From DQG towards DQG+T1+T2, one inequality at a time: HCNH⁻, (6e, 5o)

The model geometry is planar Cs, with these bond lengths in Å: C–N 1.30; C–H1 1.18; N–H2 1.05. Angles: H1–C–N 111°, H2–N–C 113°. Dihedral: H1–C–N–H2 0°. H is the Coulomb Hamiltonian of 6 electrons in the 5 natural orbitals of a ¹A′ CASSCF/cc-pVDZ solution, with 5 inner orbitals (5 a′) kept full. This finite model is defined by its integrals in double precision, and its lower bounds say nothing about the continuum.

Orbitals (Cs labels; main atomic weights):
1 (a′): mixed; C 2s 31%, C 2p 29%, N 2s 22%
2 (a′): σ(N–H2); N 2p 51%, H2 1s 43%
3 (a″): π(C–N); N 2p 63%, C 2p 36%
4 (a″): π*(C–N); C 2p 60%, N 2p 37%
5 (a′): σ*(N–H2); H2 1s 53%, N 2p 33%

The determinant Φ with occupations |22200⟩ lies at −93.3519 hartree. E is H's lowest singlet eigenvalue, in millihartree (mEh) from there, and −E will be called the correlation energy. Starting from the DQG lower bound, how much does each short violated inequality of type T1 or T2 buy?

Energy bounds are rounded outwards (lower ones down, upper ones up). The gaps and percentages that follow come from the printed numbers.

⟨H⟩ is linear in the one- and two-electron density matrices (the moments), so its minimum under conditions that every state obeys is a lower bound, here certified in interval arithmetic. The minimizing moments are called the optimum. With annihilators a, occupations n = a†a and their total N, ⟨B†B⟩ ≥ 0 for any linear combination B of monomials aa (D), a†a† (Q) or a†a (G). For aaa (T1) or a†aa (T2), the three-electron terms cancel in ⟨B†B + BB†⟩ ≥ 0. The moments are spin-invariant, and obey the sum rules ⟨X(N − 6)⟩ = ⟨XS_z⟩ = 0 for X = 1 or a†a.

Full CI (28 ¹A′ functions) gives a state Ψ with the leading weights |22200⟩ 0.951, |22020⟩ 0.030, |20202⟩ 0.011, |21111⟩ 0.0037, |02220⟩ 0.0030, |12111⟩ 0.00070 and occupations 1.993, 1.973, 1.935, 0.071, 0.028. Ψ proves E ≤ −57.5215 and is numerically exact, so a lower bound's gap to that is its own slack. DQG gives E ≥ −59.90, a gap of 4.1% of the correlation energy, and DQG+T1+T2 gives E ≥ −57.5780 (0.098%, in 0.2 s). Each step below finds a few monomials that expose a violation in the last optimum, imposes the condition on all their combinations (a small block of its matrix), and minimizes again. Progress is given as a share of the way from DQG to DQG+T1+T2. Moments are uncertified, and those of the DQG optimum include the occupations 1.992, 1.971, 1.932, 0.074, 0.030.

Step 1. The optimum violates T2 on orbitals 2 [σ(N–H2)], 3 [π(C–N)], 4 [π*(C–N)] and 5 [σ*(N–H2)]. Take B₁ = a†₅↓a₅↑a₄↑ and B₂ = a†₃↓a₅↑a₂↑ (braces are anticommutators).
rounded mean of | Ψ | DQG
{B₁†, B₁} = n₄↑n₅↑(1−n₅↓) + (1−n₄↑)(1−n₅↑)n₅↓ = n₅↓ + n₄↑n₅↑ − n₄↑n₅↓ − n₅↑n₅↓ | 0.0008 | 0.0001
{B₂†, B₂} = n₂↑(1−n₃↓)n₅↑ + (1−n₂↑)n₃↓(1−n₅↑) | 0.0003 | −0.0002
{B₁†, B₂} = [n₅↑ + (1−n₅↑)]a†₃↓a†₄↑a₅↓a₂↑ = a†₃↓a†₄↑a₅↓a₂↑ | 0.0003 | 0.0013
The last column's −0.0002 for B₂ is already impossible, and the cross term makes it worse. For B = B₁ − B₂, ⟨B†B + BB†⟩ = 0.0001 − 0.0002 − 2×0.0013 = −0.0027, against 0.0005 in Ψ. Then E ≥ −59.75, up by 0.15, and 6.5% of the way.

Step 2. The optimum violates T2 on orbitals 2 [σ(N–H2)], 3 [π(C–N)] and 5 [σ*(N–H2)]. Take B₁ = a†₃↑a₅↑a₂↑ and B₂ = a†₃↓a₅↓a₂↑.
rounded mean of | Ψ | after step 1
{B₁†, B₁} = n₂↑(1−n₃↑)n₅↑ + (1−n₂↑)n₃↑(1−n₅↑) = n₃↑ − n₂↑n₃↑ + n₂↑n₅↑ − n₃↑n₅↑ | 0.0007 | 0.0002
{B₂†, B₂} = n₂↑(1−n₃↓)n₅↓ + (1−n₂↑)n₃↓(1−n₅↓) | 0.0010 | −0.0002
{B₁†, B₂} = −[n₂↑ + (1−n₂↑)]a†₃↓a†₅↑a₅↓a₃↑ = −a†₃↓a†₅↑a₅↓a₃↑ | −0.0007 | −0.0014
The last column's −0.0002 for B₂ is already impossible, and the cross term makes it worse. For B = B₁ + B₂, ⟨B†B + BB†⟩ = 0.0002 − 0.0002 − 2×0.0014 = −0.0028, against 0.0003 in Ψ. Then E ≥ −59.58, up by 0.17, and 14% of the way.

Step 3. The optimum violates T2 on orbitals 2 [σ(N–H2)], 3 [π(C–N)], 4 [π*(C–N)] and 5 [σ*(N–H2)]. Take B₁ = a†₂↓a₅↑a₃↑ and B₂ = a†₂↓a₄↑a₂↑.
rounded mean of | Ψ | after step 2
{B₁†, B₁} = (1−n₂↓)n₃↑n₅↑ + n₂↓(1−n₃↑)(1−n₅↑) = n₂↓ − n₂↓n₃↑ − n₂↓n₅↑ + n₃↑n₅↑ | 0.0409 | 0.0402
{B₂†, B₂} = n₂↑(1−n₂↓)n₄↑ + (1−n₂↑)n₂↓(1−n₄↑) | 0.0025 | 0.0018
{B₁†, B₂} = [(1−n₂↓) + n₂↓]a†₃↑a†₅↑a₄↑a₂↑ = a†₃↑a†₅↑a₄↑a₂↑ | −0.0096 | −0.0110
In the last column the cross term's size exceeds the Cauchy–Schwarz limit √(0.0402×0.0018) = 0.0085. For B = B₁ + 3B₂, ⟨B†B + BB†⟩ = 0.0402 + 9×0.0018 − 6×0.0110 = −0.0096, against 0.0058 in Ψ. Then E ≥ −59.42, up by 0.16, and 21% of the way.

Step 4. The optimum violates T2 on orbitals 2 [σ(N–H2)], 4 [π*(C–N)] and 5 [σ*(N–H2)]. Take B₁ = a†₅↓a₅↑a₄↑ and B₂ = a†₄↓a₅↑a₂↑.
rounded mean of | Ψ | after step 3
{B₁†, B₁} = n₄↑n₅↑(1−n₅↓) + (1−n₄↑)(1−n₅↑)n₅↓ = n₅↓ + n₄↑n₅↑ − n₄↑n₅↓ − n₅↑n₅↓ | 0.0008 | 0.0004
{B₂†, B₂} = n₂↑(1−n₄↓)n₅↑ + (1−n₂↑)n₄↓(1−n₅↑) | 0.0003 | 0.0002
{B₁†, B₂} = −[n₅↑ + (1−n₅↑)]a†₄↑a†₄↓a₅↓a₂↑ = −a†₄↑a†₄↓a₅↓a₂↑ | 0.0000 | −0.0012
In the last column the cross term's size exceeds the Cauchy–Schwarz limit √(0.0004×0.0002) = 0.0003. For B = B₁ + B₂, ⟨B†B + BB†⟩ = 0.0004 + 0.0002 − 2×0.0012 = −0.0018, against 0.0011 in Ψ. Then E ≥ −59.40, up by 0.02, and 22% of the way.

Step 5. The optimum violates T2 on orbitals 2 [σ(N–H2)], 3 [π(C–N)], 4 [π*(C–N)] and 5 [σ*(N–H2)]. Take B₁ = a†₅↓a₄↑a₂↑, B₂ = a†₅↓a₅↑a₃↑ and B₃ = a†₄↓a₅↑a₂↑.
rounded mean of | Ψ | after step 4
{B₁†, B₁} = n₂↑n₄↑(1−n₅↓) + (1−n₂↑)(1−n₄↑)n₅↓ = n₅↓ + n₂↑n₄↑ − n₂↑n₅↓ − n₄↑n₅↓ | 0.0436 | 0.0416
{B₂†, B₂} = n₃↑n₅↑(1−n₅↓) + (1−n₃↑)(1−n₅↑)n₅↓ | 0.0029 | 0.0025
{B₃†, B₃} = n₂↑(1−n₄↓)n₅↑ + (1−n₂↑)n₄↓(1−n₅↑) | 0.0003 | 0.0002
{B₁†, B₂} = [(1−n₅↓) + n₅↓]a†₂↑a†₄↑a₅↑a₃↑ = a†₂↑a†₄↑a₅↑a₃↑ | −0.0096 | −0.0109
{B₁†, B₃} = −[n₂↑ + (1−n₂↑)]a†₄↑a†₄↓a₅↓a₅↑ = −a†₄↑a†₄↓a₅↓a₅↑ | −0.0025 | −0.0046
{B₂†, B₃} = −[n₅↑ + (1−n₅↑)]a†₃↑a†₄↓a₅↓a₂↑ = −a†₃↑a†₄↓a₅↓a₂↑ | 0.0005 | 0.0001
For B = B₁ + 2B₂ + 2B₃, the last column gives ⟨B†B + BB†⟩ = 0.0416 + 4×0.0025 + 4×0.0002 − 4×0.0109 − 4×0.0046 + 8×0.0001 = −0.0088, against 0.0120 in Ψ. Then E ≥ −59.16, up by 0.24, and 32% of the way.

Step 6. The optimum violates T2 on orbitals 2 [σ(N–H2)], 4 [π*(C–N)] and 5 [σ*(N–H2)]. Take B₁ = a†₂↓a₅↑a₂↑ and B₂ = a†₄↓a₅↑a₄↑.
rounded mean of | Ψ | after step 5
{B₁†, B₁} = n₂↑(1−n₂↓)n₅↑ + (1−n₂↑)n₂↓(1−n₅↑) = n₂↓ − n₂↑n₂↓ + n₂↑n₅↑ − n₂↓n₅↑ | 0.0006 | 0.0004
{B₂†, B₂} = n₄↑(1−n₄↓)n₅↑ + (1−n₄↑)n₄↓(1−n₅↑) | 0.0008 | 0.0001
{B₁†, B₂} = [n₅↑ + (1−n₅↑)]a†₂↑a†₄↓a₄↑a₂↓ = a†₂↑a†₄↓a₄↑a₂↓ | 0.0006 | 0.0012
In the last column the cross term's size exceeds the Cauchy–Schwarz limit √(0.0004×0.0001) = 0.0002. For B = B₁ − B₂, ⟨B†B + BB†⟩ = 0.0004 + 0.0001 − 2×0.0012 = −0.0019, against 0.0002 in Ψ. Then E ≥ −59.04, up by 0.12, and 37% of the way.

Step 7. The optimum violates T2 on orbitals 2 [σ(N–H2)], 3 [π(C–N)], 4 [π*(C–N)] and 5 [σ*(N–H2)]. Take B₁ = a†₅↓a₄↑a₂↑ and B₂ = a†₄↓a₄↑a₃↑.
rounded mean of | Ψ | after step 6
{B₁†, B₁} = n₂↑n₄↑(1−n₅↓) + (1−n₂↑)(1−n₄↑)n₅↓ = n₅↓ + n₂↑n₄↑ − n₂↑n₅↓ − n₄↑n₅↓ | 0.0436 | 0.0416
{B₂†, B₂} = n₃↑n₄↑(1−n₄↓) + (1−n₃↑)(1−n₄↑)n₄↓ | 0.0007 | 0.0003
{B₁†, B₂} = −[n₄↑ + (1−n₄↑)]a†₂↑a†₄↓a₅↓a₃↑ = −a†₂↑a†₄↓a₅↓a₃↑ | 0.0044 | 0.0054
In the last column the cross term's size exceeds the Cauchy–Schwarz limit √(0.0416×0.0003) = 0.0035. For B = B₁ − 6B₂, ⟨B†B + BB†⟩ = 0.0416 + 36×0.0003 − 12×0.0054 = −0.0124, against 0.0160 in Ψ. Then E ≥ −59.03, up by 0.01, and 37% of the way.

Step 8. The optimum violates T2 on orbitals 1 [mixed], 2 [σ(N–H2)], 3 [π(C–N)] and 5 [σ*(N–H2)]. Take B₁ = a†₁↓a₅↑a₃↑, B₂ = a†₃↓a₅↑a₁↑ and B₃ = a†₃↓a₅↑a₂↑.
rounded mean of | Ψ | after step 7
{B₁†, B₁} = (1−n₁↓)n₃↑n₅↑ + n₁↓(1−n₃↑)(1−n₅↑) = n₁↓ − n₁↓n₃↑ − n₁↓n₅↑ + n₃↑n₅↑ | 0.0310 | 0.0330
{B₂†, B₂} = n₁↑(1−n₃↓)n₅↑ + (1−n₁↑)n₃↓(1−n₅↑) | 0.0048 | 0.0048
{B₃†, B₃} = n₂↑(1−n₃↓)n₅↑ + (1−n₂↑)n₃↓(1−n₅↑) | 0.0003 | 0.0003
{B₁†, B₂} = −[n₅↑ + (1−n₅↑)]a†₃↑a†₃↓a₁↓a₁↑ = −a†₃↑a†₃↓a₁↓a₁↑ | −0.0096 | −0.0102
{B₁†, B₃} = [n₅↑ + (1−n₅↑)]a†₃↑a†₃↓a₂↑a₁↓ = a†₃↑a†₃↓a₂↑a₁↓ | 0.0001 | −0.0010
{B₂†, B₃} = [(1−n₃↓)n₅↑ − n₃↓(1−n₅↑)]a†₁↑a₂↑ = −(n₃↓ − n₅↑)a†₁↑a₂↑ | −0.0006 | −0.0013
For B = B₁ + 2B₂ + 3B₃, the last column gives ⟨B†B + BB†⟩ = 0.0330 + 4×0.0048 + 9×0.0003 − 4×0.0102 − 6×0.0010 − 12×0.0013 = −0.0075, against 0.0079 in Ψ. Then E ≥ −58.99, up by 0.04, and 39% of the way.

Some later steps, taken in the same way:
step | type | the block's lowest eigenvalue | E ≥ | of the way | gap over −E
10 | T2 | −0.00037 | −58.86 | 45% | 2.3%
15 | T1 | −0.00028 | −58.77 | 49% | 2.2%
20 | T2 | −0.00016 | −58.67 | 53% | 2.0%
30 | T2 | −0.00019 | −58.55 | 58% | 1.8%
40 | T2 | −0.000087 | −58.45 | 62% | 1.6%

At step 10, withdrawing the block of step 1, 2, 3, 4, 5, 6, 7 or 8 would cost 0.11, 0.17, 0.01, 0.01, 0.21, under 0.01, under 0.01 or 0.08 mEh. After step 40, the whole matrices still have an eigenvalue of −0.00099 in T1 and −0.0015 in T2.